The monomer–dimer gas on the close-packed triangular bilayer

The infinite close-packed triangular bilayer has sites A and B in each cell (r₁,r₂). The bonds are A–A(1,0), A–A(0,1), A–A(1,−1), A–B, A–B(−1,0), A–B(0,−1), B–B(1,0), B–B(0,1), B–B(1,−1) and their translates, where a bare letter means cell 0. Dimers cover bonds, no two sharing a site, with activity z = 1. Bound the pressure p = lim (ln Z)/N per site.

Bounds are rounded outwards (lower ones down, upper ones up), and the gaps between them come from the printed numbers.

By Heilmann–Lieb the matching polynomial's roots are real, with squares x ≤ 4(9 − 1) = 32. So p is the mean of g(x) = ½ ln(1 + x), whose derivatives alternate in sign. By Godsil, ⟨xᵏ⟩ counts closed walks of length 2k on the tree of self-avoiding paths.

From any site, the paths of 1, 2, … steps number 9, 72, 546, 4026, and the closed walks of 2, 4, … steps 9, 9² + 9×8 = 153, 9³ + 2×9×72 + 9×8² + 546 = 3147, then 70965 and 1688709.
With ten rings of 3 bonds per cell, the mean first departs from that on the tree of all non-reversing paths at k = 3: 3177 − 6×10/2 = 3147.

For k = 0, 1, …, the moments mₖ = ⟨xᵏ⟩ begin 1, 9, 153, 3147, 70965, 1688709, 41620911, 1051377861. The means of (32 − x)xᵏ begin 23, 135, 1749, 29739, 582171, 12417777.

A Gauss, Radau or Lobatto rule replaces the spectrum by a few weighted nodes with the same moments up to order K, fixing none, one or both ends of x's range as nodes. The others are the roots of a polynomial that is orthogonal under the weight which vanishes at those ends. The rule integrates a Hermite interpolant of g, whose remainder has one sign, so rules with a node at 0 give lower bounds and the others upper bounds.
K = 1: Lobatto gives (23/32) g(0) + (9/32) g(32), so p ≥ 0.491.
   Gauss gives g(9), so p ≤ 1.152.
K = 2: Radau gives (8/17) g(0) + (9/17) g(17), so p ≥ 0.765.
   Radau gives (529/601) g(135/23) + (72/601) g(32) ≈ 0.8481 + 0.2094, so p ≤ 1.058.
K = 3: Lobatto gives 0.3931 g(0) + 0.5472 g(583/45) + 0.05973 g(32) ≈ 0 + 0.721 + 0.104, so p ≥ 0.825.
   Gauss, from the roots of 12x² − 295x + 819, gives 0.6808 g(3.190) + 0.3192 g(21.39) ≈ 0.488 + 0.496, so p ≤ 0.984.
K = 4: Radau, from the roots of 273x² − 8733x + 53002, gives 0.30516 g(0) + 0.48199 g(8.141) + 0.21285 g(23.85) ≈ 0 + 0.533 + 0.342, so p ≥ 0.875.
   Radau, from the roots of 3667x² − 74647x + 159294, gives 0.60479 g(2.4222) + 0.363401 g(17.9342) + 0.031805 g(32) ≈ 0.37203 + 0.53438 + 0.05560, so p ≤ 0.963.
K = 5: Lobatto, from the roots of 53098x² − 1476643x + 7433831, gives 0.2711 g(0) + 0.45492 g(6.601) + 0.25659 g(21.21) + 0.017344 g(32) ≈ 0 + 0.461 + 0.398 + 0.030, so p ≥ 0.889.
   Gauss, from the roots of 8087x³ − 317871x² + 3024803x − 4038753, gives 0.4973 g(1.590) + 0.3499 g(12.41) + 0.1528 g(25.31) ≈ 0.237 + 0.454 + 0.250, so p ≤ 0.941.

Gaps are relative to the last row's midpoint, p ≈ 0.919.
K | p ≥ | p ≤ | gap/p
6 | 0.903 | 0.934 | 3.4%
7 | 0.907 | 0.927 | 2.2%
8 | 0.912 | 0.925 | 1.4%
These rules and 8 exact moments took 0.7 s. The Mayer series begins 9/2 − 153/4 + 1049/2 − 70965/8 ≈ −8380, with growing terms. At K = 8, knowing only x ≤ 64 gives p ≤ 0.926, and having no ceiling p ≤ 0.927, which multiply the gap by 1.1 and 1.2.

The covered share of the sites is ρ = ⟨zx/(1 + zx)⟩. Its derivatives in x alternate too, and the rules without the top node are Padé approximants. These are the first few.
ρ ≤ 9z/(1 + 9z) = 0.9000
ρ ≥ 9z/(1 + 17z) = 0.5000
ρ ≤ (108z + 819z²)/(12 + 295z + 819z²) ≤ 0.8233
ρ ≥ (2457z + 36828z²)/(273 + 8733z + 53002z²) ≥ 0.6335
ρ ≤ (72783z + 1623528z² + 4038753z³)/(8087 + 317871z + 3024803z² + 4038753z³) ≤ 0.7762
K = 8 gives 0.706 ≤ ρ ≤ 0.745. The Bethe approximation, which ignores rings, gives p ≈ 0.9206, and that is not excluded by the bounds. As z → ∞, the upper rule for ½⟨ln x⟩ puts the entropy of close-packed dimers at most 0.7497 per site, where the Brègman–Kahn–Lovász bound ln(9!)/18 is 0.7113.